Is there a complete gap above band 1 of a square lattice with plane group p4mm?

An atom in the infinite continuum has H = −∇² + V with

V = 0.4 (cos x + cos y) − 0.6 cos x cos y + 0.2 (cos 2x + cos 2y).

Lengths are in units of a/2π and energies of (2πħ/a)²/2m, for a square of side a. Reciprocal vectors G = (h, j) have integer entries, and |G|² = h² + j². Bound Δ = min E₂(k) − max E₁(k), over the whole Brillouin zone of the primitive cell.

Bounds are rounded outwards (lower ones down, upper ones up), and squared distances are rounded up. Percentages and bounds on Δ come from the printed numbers, unless marked “before rounding” or “by slope”.

Term by term V ≥ −(0.4×2 + 0.6×1 + 0.2×2) = −1.8, and subdividing the cell proves V ≥ v = −1.01. Treated as separate oscillators (uncertified), the wells give Δ ≈ 0.63.

well at (in units of π) | per primitive cell | V | curvatures κ | quanta √(2κ) | lowest level
(1, 1) | 1 | −1.00 | 0.200, 0.200 | 0.632, 0.632 | −0.37

Symmetry and time reversal leave 1/8 of the zone, a triangle with corners Γ = (0, 0), X = (1/2, 0) and M = (1/2, 1/2), where |k|² ≤ 1/2. Plane waves up to a cutoff give upper bounds. On the rest H(k) ≥ d(G) = (|G| − |k|max)² − 1.01. If every d exceeds 0.9, subtracting Σ V|G⟩⟨G|V/(d − 0.9) over them (Schur) gives a lower matrix, whose levels below 0.9 are lower bounds at every k. Where a coarse search puts the edges, the two matrices give:

G² up to | waves | least d | E₁ at M | E₂ at X
2 | 9 | (√4 − 0.707)² − 1.01 ≈ 0.7 | ≤ −0.080, no lower bound | ≤ 0.406, no lower bound
5 | 21 | (√8 − 0.707)² − 1.01 ≈ 3.5 | [−0.1145, −0.1106] | [0.35957, 0.36036]
13 | 45 | (√16 − 0.707)² − 1.01 ≈ 9.8 | [−0.112715, −0.112690] | [0.359952, 0.359977]

With 45 waves, the symmetry points and corners show that Δ ≤ 0.36 + 0.113 = 0.473:

k | levels for V = 0 | E₁ | E₂
Γ | 0, 1 (×4) | [−0.246, −0.245] | [0.792, 0.793]
X | 1/4 (×2) | [−0.172, −0.171] | [0.359, 0.360]
M | 1/2 (×4) | [−0.113, −0.112] | [0.526, 0.527]

In between, use that H(k) − |k|² is affine in k. Cut the domain into six cells and freeze the lowest state of each centre. Its energy is at least E₁ and convex in k, so the corners prove E₁ ≤ −0.098:

corners | top Ritz value there
Γ, (1/4, 0), (1/4, 1/4) | −0.227, −0.205, −0.161
(1/4, 0), X, (1/4, 1/4) | −0.201, −0.125, −0.159
(1/4, 1/4), X, (1/2, 1/4) | −0.140, −0.143, −0.127
(1/4, 1/4), (1/2, 1/4), (3/8, 3/8) | −0.160, −0.118, −0.125
(3/8, 3/8), (1/2, 1/4), (1/2, 3/8) | −0.120, −0.134, −0.117
(3/8, 3/8), (1/2, 3/8), M | −0.119, −0.117, −0.098

For E₂, cut the domain afresh, and in each cell add to the lower matrix a large multiple of the projector on the centre's lowest state. That has rank one, so the least eigenvalue μ is still at most E₂. For any point c, μ − |k − c|² is concave in k, so its least value at the corners bounds the whole cell. With rounded entries this gives E₂ ≥ 0.345:

corners | μ there | c | squared distance to c | least difference
Γ, (1/4, 0), (1/4, 1/4) | 0.777, 0.505, 0.502 | (0.25, 0.13) | 0.080, 0.017, 0.015 | 0.487
(1/4, 0), (3/8, 0), (3/8, 1/8) | 0.501, 0.398, 0.411 | (0.38, 0.01) | 0.017, 0.001, 0.014 | 0.397
(1/4, 0), (3/8, 1/8), (1/4, 1/4) | 0.506, 0.406, 0.517 | (3/8, 1/8) | 0.032, 0, 0.032 | 0.406
(1/4, 1/4), X, (1/2, 1/4) | 0.505, 0.348, 0.403 | (0.5, 0.01) | 0.121, 0.001, 0.058 | 0.345
(1/4, 1/4), (1/2, 1/4), M | 0.480, 0.405, 0.475 | (1/2, 1/4) | 0.063, 0, 0.063 | 0.405
(3/8, 0), X, (3/8, 1/8) | 0.397, 0.347, 0.411 | X | 0.016, 0, 0.032 | 0.347

Conversely, E₁ ≥ −0.112715 at M and E₂ ≤ 0.359977 at X, so Δ ≤ 0.472692. The slack is the distance to that, as a share of its size. Now bisect the worst cell repeatedly, each half keeping its parent's bound if that is better. Here the corner values and distances aren't rounded. For comparison, the last column uses only that √(E + 1.01) has slope at most 1 in k, with at least as many cells.

cells | max E₁ ≤ | min E₂ ≥ | Δ ≥ | slack | time | Δ ≥, by slope
1 + 1 | 0.047 | 0.284 | 0.237 | 50% | 5 ms | −0.949
6 + 6 | −0.098 | 0.347 | 0.445 | 5.9% | 44 ms | −0.131
24 + 24 | −0.112690 | 0.359923 | 0.472613 | 0.017% | 0.2 s | 0.233

So 0.472613 ≤ Δ ≤ 0.472692, and the gap is complete. Before rounding, the cutoff's uncertainty in the two levels behind the upper bound makes up 62% of this interval. Discarding the cells whose bounds rule them out puts the maximum within 0.016 of M and the minimum within 0.016 of X, up to symmetry, so the gap is indirect. The oscillator estimate is about 1.3 times the gap.

The same proof at other depths gives:

V scaled by | max E₁ | min E₂ | Δ
0.25 | [0.358, 0.359] | [0.295, 0.296] | [−0.064, −0.062]
0.5 | [0.208, 0.209] | [0.329, 0.330] | [0.120, 0.122]
0.75 | [0.051, 0.052] | [0.352, 0.353] | [0.300, 0.302]
1 | [−0.112715, −0.112690] | [0.359923, 0.359977] | [0.472613, 0.472692]

The gap opens between 0.25 and 0.5 times this depth.